The saturation field of the Hubbard model on the square lattice with diagonal bonds

Spin-½ electrons move on an infinite two-dimensional lattice. The bond vectors, in the lattice basis, are of two types:
  α (sides): (1,0), (0,1), with t = 1
  β (diagonals): (1,1), (1,−1), with t = 0.5
Each site has eight bonds.

  H = −Σ_bonds t T_ij + Σ_sites U d_i,

with T_ij = Σ_σ (c†_iσ c_jσ + h.c.), n_i = n_i↑ + n_i↓ and d_i = n_i↑ n_i↓. Here U = 1. There is n = 1 electron per site. A field adds −ω times the total Sᶻ. What is the least ω = ω_c at which the state with all spins up is a ground state?

Bounds are rounded outwards (lower ones down, upper ones up), and Lanczos's values of Δ up. Percentages come from the printed bounds.

A lower bound on ω_c. The polarized state cannot hop, and is an eigenstate of H with energy 0 per site. If one flipped spin changes H by Δ, a dilute gas of them wins for ω < −Δ. Apply S⁻_i, summed over the cells R with phase exp(ik·R) at k = (π, π). Lanczos's recursion from this state has the diagonal elements 0, 1, 1, 1, 1 and squared couplings 16, 20, 15.2, 1636/95. Two vectors give Δ = 0.5 − √(0.25 + 16) ≤ −3.5311, and further ones −5.2488, −5.9264 and −6.2927.
A larger basis has every configuration, up to translation, that H reaches in a few steps from a flip within one site. With 121 of them, the lowest Δ is about 0.000 at k = (0, 0), −4.408 at (0, π/2), −6.629 at (0, π), −3.801 at (π/3, π/3), −6.368 at (2π/3, 2π/3), −6.696 at (π, π/2) and −6.762 at (π, π). At k = (π, π) the proved bounds are:
steps | configurations | ω_c is at least
1 | 9 | 4.9364
2 | 25 | 6.0571
3 | 49 | 6.4654
4 | 81 | 6.6570
6 | 169 | 6.8250
9 | 361 | 6.9145
12 | 625 | 6.9495
The flip can also fall apart. A hole at k = (0, π) changes H by at most −2.0000, and a distant down electron at k = (0, 0) by at most −5.0000, so ω_c ≥ 7, which is better.

An upper bound. Spread the terms of one cell of H − ωSᶻ − μ Σ n_i over equivalent places in a cluster operator h, or in several (I, II, …). The whole is then a positive sum of symmetric copies of these, so if all spins up is lowest in each, it is an exact ground state. The table has the least ω for which this was proved, with each type of term's total shared equally and with the shares optimized. In equal sharing, each of several clusters counts once for every symmetric copy that it has per cell. Sites are named by position, so 10 is the site at (1,0).
row | sites | bonds | equal weights | optimized | excess over 7 | seconds
(a) | 00 01; 01 10 | 1α; 1β | 15.508 | 11.511 | 64% | 0.1
(b) | 00 01 10 | 2α 1β | 8.353 | 8.353 | 19% | <0.1
(c) | 00 01 10 11 | 4α 2β | 7.271 | 7.271 | 3.9% | <0.1
(d) | 00 01 02 10 11 | 5α 3β | 8.443 | 7.259 | 3.7% | 0.4
(e) | 00 01 02 10 11 12 | 7α 4β | 8.295 | 7.186 | 2.7% | 0.7
(f) | 01 02 10 11 12 20 21 | 8α 6β | 8.039 | 7.165 | 2.4% | 2
(g) | 00 01 02 10 11 12 21 | 8α 6β | 8.153 | 7.180 | 2.6% | 2

Row (a), with sites numbered from 1 as listed, has bonds α 12 in I and β 12 in II. At ω = 11.52 and μ = 0.331, take
  h on I = −2 T_12 + 0.667(d_1 + d_2)/2 − 0.231(n_1 + n_2)/2 − 7.678(Sᶻ_1 + Sᶻ_2)/2.
  h on II = −T_12 + 0.333(d_1 + d_2)/2 − 0.1(n_1 + n_2)/2 − 3.842(Sᶻ_1 + Sᶻ_2)/2.
All spins up has −4.07 and −2.021. With Sᶻ lower by ½, 1, 3/2, … the lowest levels exceed that by about 0.04, 0.002, 3.87, 7.68 on I; 0.01, 0.003, 1.93, 3.84 on II. So ω_c ≤ 11.52. The table's 11.511 has a separate certificate, not shown, with less rounded coefficients.

Row (b) has bonds α 12 13, β 23. At ω = 8.36 and μ = −0.828, take
  h = −2(T_12 + T_13)/2 − T_23 + 0.333 d_1 + 0.667(d_2 + d_3)/2 + 0.276 n_1 + 0.552(n_2 + n_3)/2 − 2.787 Sᶻ_1 − 5.573(Sᶻ_2 + Sᶻ_3)/2.
All spins up has −3.352. The levels exceed that by about 0.003, 0.002, 0.01, 2.79, 5.58, 8.36. So ω_c ≤ 8.36. The table's 8.353 has a separate certificate.

Row (c) has bonds α 12 13 24 34, β 14 23. At ω = 7.28 and μ = −1.367, take
  h = −2(T_12 + T_13 + T_24 + T_34)/4 − (T_14 + T_23)/2 + (d_1 + d_2 + d_3 + d_4)/4 + 1.367(n_1 + n_2 + n_3 + n_4)/4 − 7.28(Sᶻ_1 + Sᶻ_2 + Sᶻ_3 + Sᶻ_4)/4.
All spins up has −2.273. The levels exceed that by about 0.002, 0.002, 0.007, 0.02, 1.83, 3.64, 5.46, 7.28. So ω_c ≤ 7.28. The table's 7.271 has a separate certificate.

Row (e) has bonds α 12 14 23 25 36 45 56, β 15 24 26 35. At ω = 7.19 and μ = −1.41, take
  h = −(T_12 + T_23 + T_45 + T_56)/4 − 0.484(T_14 + T_36)/2 − 0.516 T_25 − (T_15 + T_24 + T_26 + T_35)/4 + 0.407(d_1 + d_3 + d_4 + d_6)/4 + 0.593(d_2 + d_5)/2 + 0.737(n_1 + n_3 + n_4 + n_6)/4 + 0.673(n_2 + n_5)/2 − 3.562(Sᶻ_1 + Sᶻ_3 + Sᶻ_4 + Sᶻ_6)/4 − 3.628(Sᶻ_2 + Sᶻ_5)/2.
All spins up has −2.185. The levels exceed that by about 0.0007, 0.0007, 0.002, 0.004, 0.008, 0.43, 0.89, 1.77, 2.65, 4.00, 5.43, 7.19. So ω_c ≤ 7.19. The table's 7.186 has a separate certificate.

Row (f) is best, and equal weights reach only 7.271. Result: 7 ≤ ω_c ≤ 7.165. So no larger complex can lie more than 0.165 per flip below the best of the trial states. The upper bound comes from row (f), by a separate certificate that is not shown.